Two strictly correlated electrons in a nanocrystal of 9 cubes

In continuous space, the density ρ is constant on unit cubes, listed with their lowest corners: A (0,0,0) 0.1, B (0,0,1) 0.2, C (1,0,1) 0.2, D (2,0,1) 0.2, E (3,0,1) 0.25, F (2,1,1) 0.15, G (1,0,2) 0.35, H (2,0,2) 0.35, J (2,1,2) 0.2. Pairs at distance d repel with w = 1/d. V is the least mean repulsion of any plan, a joint distribution of the 2 positions with density ρ.

Bounds on V are rounded outwards (lower ones down, upper ones up). Gaps come from the printed numbers.

With ∫rρ = (4.1, 1.35, 3.8) and ∫r²ρ = 19.60, the mean d² of a pair is at most 2(19.60 − 33.07/2) = 6.13, which would need a fixed centre of mass. As w is falling and convex in d², V ≥ 0.403.

A plan on cell centres becomes a continuous one, with the same distances, when all particles slide together across their cells. This one gives V ≤ 0.535:
probability | cells | d² | repulsion, rounded
0.1 | AH | 8 | 0.3536
0.2 | BH | 5 | 0.4472
0.1 | CE | 4 | 0.5000
0.05 | CH | 2 | 0.7071
0.05 | CJ | 3 | 0.5774
0.05 | DG | 2 | 0.7071
0.15 | DJ | 2 | 0.7071
0.15 | EG | 5 | 0.4472
0.15 | FG | 3 | 0.5774

For a lower bound, take any plan and round each coordinate up or down at random, independently and without bias, to a mesh of spacing h. That adds a variance of h²/6 on average, so if w″ ≤ κ the repulsion rises by at most κh²/6 for each pair and axis, or κh²/2 in all. Lowering 1/d to (3c² − d²)/(2c³) for d < c makes κ = 2/c³. Whatever the plan, each cell's weight goes equally to its corners, giving node occupations m. So for any potential u on the nodes, the rounded plan costs at least the mesh bound, Σmu + min(repulsion − Σu), minimized over all their configurations. For h = 1 and c = 2.4, with an optimal u rounded:
y = 0, z = 0, x = 0, 1: m = 0.0125, 0.0125; u = 0, 0.054
y = 1, z = 0, x = 0, 1: m = 0.0125, 0.0125; u = 0.01, 0.069
y = 0, z = 1, x = 0, 1, 2, 3, 4: m = 0.0375, 0.0625, 0.05, 0.05625, 0.03125; u = 0.034, 0.138, 0.191, 0.161, 0.086
y = 1, z = 1, x = 0, 1, 2, 3, 4: m = 0.0375, 0.0625, 0.06875, 0.075, 0.03125; u = 0.049, 0.158, 0.233, 0.181, 0.102
y = 2, z = 1, x = 2, 3: m = 0.01875, 0.01875; u = 0.142, 0.122
y = 0, z = 2, x = 0, 1, 2, 3, 4: m = 0.025, 0.09375, 0.1375, 0.1, 0.03125; u = 0.049, 0.177, 0.266, 0.23, 0.102
y = 1, z = 2, x = 0, 1, 2, 3, 4: m = 0.025, 0.09375, 0.18125, 0.14375, 0.03125; u = 0.066, 0.194, 0.303, 0.247, 0.119
y = 2, z = 2, x = 2, 3: m = 0.04375, 0.04375; u = 0.194, 0.157
y = 0, z = 3, x = 1, 2, 3: m = 0.04375, 0.0875, 0.04375; u = 0.132, 0.191, 0.155
y = 1, z = 3, x = 1, 2, 3: m = 0.04375, 0.1125, 0.06875; u = 0.153, 0.228, 0.175
y = 2, z = 3, x = 2, 3: m = 0.025, 0.025; u = 0.142, 0.122
Rounded down, Σmu is 0.3724 and the minimum is 0.019, with particles at (2, 1, 2) and (2, 1, 2).

Finer meshes, with upper bounds from sliding plans across cells of side h (the best of which stands for V in gap/V), give
h | nodes | c | mesh bound | κh²/2, rounded up | V ≥ | V ≤ | gap/V | time
1 | 36 | 2.4 | 0.391 | 0.073 | 0.318 | 0.535 | 48% | 0.01 s
1/2 | 159 | 2.2 | 0.428 | 0.024 | 0.404 | 0.469 | 14% | 0.04 s
1/3 | 424 | 2.1 | 0.438 | 0.012 | 0.426 | 0.458 | 7.0% | 0.2 s
1/4 | 885 | 2 | 0.4438 | 0.0079 | 0.4359 | 0.4545 | 4.1% | 0.9 s

Averages over the finest plan (uncertified):
one electron in | its partner's position | distance
A, around (0.5, 0.5, 0.5) | (2.2, 0.7, 2.4) | 2.6
B, around (0.5, 0.5, 1.5) | (2.7, 0.7, 2.1) | 2.4
C, around (1.5, 0.5, 1.5) | (2.9, 0.9, 2.5) | 2.1
D, around (2.5, 0.5, 1.5) | (1.5, 0.9, 2.5) | 2.1
E, around (3.5, 0.5, 1.5) | (1.5, 0.7, 2.2) | 2.3
F, around (2.5, 1.5, 1.5) | (1.8, 0.2, 2.5) | 2.1
G, around (1.5, 0.5, 2.5) | (3.1, 0.8, 1.4) | 2.2
H, around (2.5, 0.5, 2.5) | (1.1, 0.8, 1.1) | 2.3
J, around (2.5, 1.5, 2.5) | (1.7, 0.2, 1.5) | 2.1